The first electron miniband of a CdTe/CdMgTe superlattice with four layers in 8 nm

At zero in-plane momentum, an electron's envelope u(z) has H = −(d/dz) p (d/dz) + V, with p = (38.1/m) meV nm² for a relative mass m. These model layers repeat without end:

layer | material | d (nm) | V (meV) | m
1 | Cd0.7Mg0.3Te | 1.5 | 360 | 0.12
2 | CdTe | 3 | 0 | 0.1
3 | Cd0.7Mg0.3Te | 1.5 | 360 | 0.12
4 | CdTe | 2 | 0 | 0.1

Enclose miniband 1 for all Bloch vectors, in meV.

All bounds are rounded outwards (lower ones down, upper ones up). Widths, gaps and percentages come from the printed bounds.

A free (Neumann) cut lets u jump, so it can only lower the levels. A hard (Dirichlet) one forces u = 0, and can only raise them. Neither leaves any dependence on the Bloch vector. Cutting all four interfaces leaves boxes with levels V + p(jπ/d)², from j = 0 if free and j = 1 if hard. Here p ≈ 317.5, 381.0, 317.5, 381.0 and pπ²/d² ≈ 1393, 417.8, 1393, 940.1. Rounded outwards, the free levels start 0, 0 and the hard ones 418, 941.

Cutting through the middles of layers 1 and 3 leaves two wells.

between layers | lowest free levels ≥ | lowest hard levels ≤
1 and 3 | 93.4, 388.4 | 186.9, 753.5
3 and 1 | 132.7 | 310.4

Sorted, these put miniband 1 in [93.4, 186.9] and miniband 2 above 132.7, which doesn't separate them.

Each level is certified by a count. A layer's solution with end values u and w gives ⟨H − E⟩ = a(u² + w²) − 2buw, where q = √(|E − V|/p), a = pq cot qd and b = pq/sin qd (hyperbolic if E < V). Adding these forms gives an exact Schur complement, a cyclic matrix in which neighbouring interfaces couple by −b (the last by +b if u is antiperiodic). So the levels below E number Σ ⌊qd/π⌋, over layers with E > V, plus that matrix's negative pivots (Wittrick–Williams).

By Floquet theory the bottom of miniband 1 is the first periodic level. At E = 106.1, with p and q unrounded in the later columns:

layer | E − V | q | qd | a | b
1 | −253.9 | 0.8943 | 1.341 | 325.601 | 159.382
2 | 106.1 | 0.5277 | 1.583 | −2.480 | 201.073
3 | −253.9 | 0.8943 | 1.341 | 325.601 | 159.382
4 | 106.1 | 0.5277 | 1.055 | 113.887 | 231.072

From the interface before layer 1, the diagonal is 439.488, 323.121, 323.121, 439.488 and the corner entry −231.072. These rounded entries have pivots 439, 265, 171, 0.56, of the same signs as the exact ones, so the count is 0 + 0 = 0 and the bottom is above 106.1.

The top of miniband 1 is the first antiperiodic level. At E = 132.3:

layer | E − V | q | qd | a | b
1 | −227.7 | 0.8469 | 1.270 | 314.89 | 163.89
2 | 132.3 | 0.5893 | 1.768 | −44.82 | 228.94
3 | −227.7 | 0.8469 | 1.270 | 314.89 | 163.89
4 | 132.3 | 0.5893 | 1.179 | 92.88 | 242.97

From the interface before layer 1, the diagonal is 407.77, 270.07, 270.07, 407.77 and the corner entry 242.97. These rounded entries have pivots 408, 204, 13.4, −4.7, of the same signs as the exact ones, so the count is 0 + 1 = 1 and the top is below 132.3.

Bisecting on the same count gives the levels for each choice of cut:

cut at | bottom ≥ | top ≤ | excess over the last row's width | time
every interface | 0 | 418 | 1500% | –
every barrier | 93.4 | 186.9 | 258% | 69 ms
middle of layer 1 only | 103.0 | 144.5 | 59% | 30 ms on average
middle of layer 2 only | 106.1 | 186.5 | 208% | –
middle of layer 3 only | 103.0 | 144.5 | 59% | –
middle of layer 4 only | 106.13 | 132.26 | none to these digits | –
no cut | 106.13 | 132.26 | – | 16 ms

The free cut in layer 1 loses about 3.1 at the bottom. Adding γu² just after it and subtracting γu² just before it changes nothing in the uncut crystal, but makes the bound 105.28 at γ = 32, 106.13 at γ = 65 and 100.41 at γ = 130 meV nm. These γ are chosen from the uncut crystal's edge state, as about half, once and twice its p(du/dz)/u ≈ 64.6 there.

With no cut, the bottom is also at most 106.14 and the top at least 132.25, so the width lies in [26.11, 26.13]. Miniband 2 starts in [186.42, 186.43], so the gap above lies in [54.16, 54.18].